Three to six bosons with a Gaussian well and Coulomb repulsion in two dimensions: energy bounds

N bosons move in the two-dimensional continuum at zero total momentum, with H = Σpᵢ²/2m + Σv(rᵢⱼ) and
v(r) = −5 exp(−r²) + 0.75/r.
Units are ħ = m = 1. Bound the ground-state energy E for N = 3 to 6, and decide which clusters are stable.

Bounds and ranges are rounded outwards (lower ends down, upper ends up), with pair levels and h's gap to the continuum rounded down, and ⟨h⟩ and its terms up. Percentages come from the printed numbers, and those after ≤ are rounded up.

Pair bounds. E is at least the number of pairs times the lowest level of h = −a∇² + v. Dropping each pair's overall motion gives a = 1/(N − 1); the Hall–Post identity Σ(pᵢ − pⱼ)² = NΣpᵢ² − (Σpᵢ)² drops nothing and gives a = 2/N. From above, exp(−Σrᵢⱼ²/2Ns) gives each pair ⟨h⟩ = a/2s − 5/(1 + 2s) + 0.75 √(π/2)/√s. Percentages are gaps to the best upper bound, relative to its size.

N = 3. With a = 0.5, E ≥ 3 × (−0.7336) = −2.2008 (36%); with a ≈ 0.6667, E ≥ 3 × (−0.5574) = −1.6722 (3.0%, 0.02 s). At s = 0.545, E ≤ 3 × (0.6117 − 1.1190) = −1.5219; a function of Σrᵢⱼ² reaches −1.5648.

N = 4. With a ≈ 0.3333, E ≥ 6 × (−0.967) = −5.802 (37%); with a = 0.5, E ≥ 6 × (−0.734) = −4.404 (4.0%, 0.01 s). At s = 0.455, E ≤ 6 × (0.5495 − 1.2242) = −4.0482; a function of Σrᵢⱼ² reaches −4.0843.

N = 5. With a = 0.25, E ≥ 10 × (−1.118) = −11.180 (36%); with a = 0.4, E ≥ 10 × (−0.865) = −8.650 (5.1%, 0.02 s). At s = 0.403, E ≤ 10 × (0.4963 − 1.2878) = −7.9150; a function of Σrᵢⱼ² reaches −7.9533.

N = 6. With a = 0.2, E ≥ 15 × (−1.227) = −18.405 (35%); with a ≈ 0.3333, E ≥ 15 × (−0.967) = −14.505 (6.2%, 0.02 s). At s = 0.37, E ≤ 15 × (0.4505 − 1.3282) = −13.1655; a function of Σrᵢⱼ² reaches −13.2157.

Upper bounds from sums of K Gaussians exp(−Σcᵢⱼrᵢⱼ²), symmetrized as needed:
system | K | E ≤ | gap to the best lower bound | time
N = 3 | 1 | −1.522 | 9.3% | 0.02 s
N = 3 | 4 | −1.621 | 3.2% | 0.1 s
N = 3 | 12 | −1.623 | 3.0% | 0.4 s
N = 3 | 32 | −1.623 | 3.0% | 2.0 s
N = 4 | 1 | −4.048 | 8.4% | 0.01 s
N = 4 | 4 | −4.229 | 4.1% | 0.3 s
N = 4 | 10 | −4.233 | 4.0% | 1.6 s
N = 4 | 24 | −4.234 | 4.0% | 8.7 s
N = 5 | 1 | −7.915 | 8.9% | 0.03 s
N = 5 | 2 | −8.195 | 5.5% | 0.5 s
N = 5 | 6 | −8.231 | 5.1% | 4.7 s
N = 5 | 14 | −8.234 | 5.1% | 25 s
N = 6 | 1 | −13.16 | 9.8% | 0.2 s
N = 6 | 2 | −13.61 | 6.6% | 8.8 s
N = 6 | 4 | −13.65 | 6.3% | 28 s
N = 6 | 7 | −13.66 | 6.2% | 92 s
Temple's inequality is not used, as it needs ⟨H²⟩, which for this potential and these states diverges.

Uncertified moments, in h's lowest level / in the last trial state:
N | ⟨T⟩ | rms r | R: probability of r < R
3 | 1.867 / 1.860 | 1.095 / 1.073 | 0.36: 0.102 / 0.105; 0.85: 0.498 / 0.493; 2: 0.953 / 0.961
4 | 3.596 / 3.473 | 0.9616 / 0.9544 | 0.34: 0.102 / 0.110; 0.77: 0.494 / 0.487; 1.7: 0.952 / 0.956
5 | 5.718 / 5.331 | 0.8862 / 0.8904 | 0.32: 0.097 / 0.109; 0.73: 0.499 / 0.490; 1.5: 0.944 / 0.942
6 | 8.192 / 7.369 | 0.8367 / 0.8491 | 0.32: 0.101 / 0.119; 0.7: 0.499 / 0.489; 1.4: 0.944 / 0.937
Dividing ⟨h⟩'s excess by h's even-parity gap bounds the chance that a pair is outside that level: (−0.54100 + 0.5574)/0.5573 ≤ 3.0% for N = 3, (−0.7056 + 0.734)/0.733 ≤ 3.9% for N = 4, (−0.8234 + 0.865)/0.864 ≤ 4.9% for N = 5 and (−0.9106 + 0.967)/0.966 ≤ 5.9% for N = 6.

Results. Two particles have energy in [−0.30547, −0.30546]. For N = 3, −1.6722 ≤ E ≤ −1.623: it is 1.317 to 1.367 below its lowest break-up threshold. For N = 4, −4.404 ≤ E ≤ −4.234: it is 2.56 to 2.79 below its lowest break-up threshold. For N = 5, −8.650 ≤ E ≤ −8.234: it is 3.83 to 4.42 below its lowest break-up threshold. For N = 6, −14.505 ≤ E ≤ −13.66: it is 5.0 to 6.3 below its lowest break-up threshold.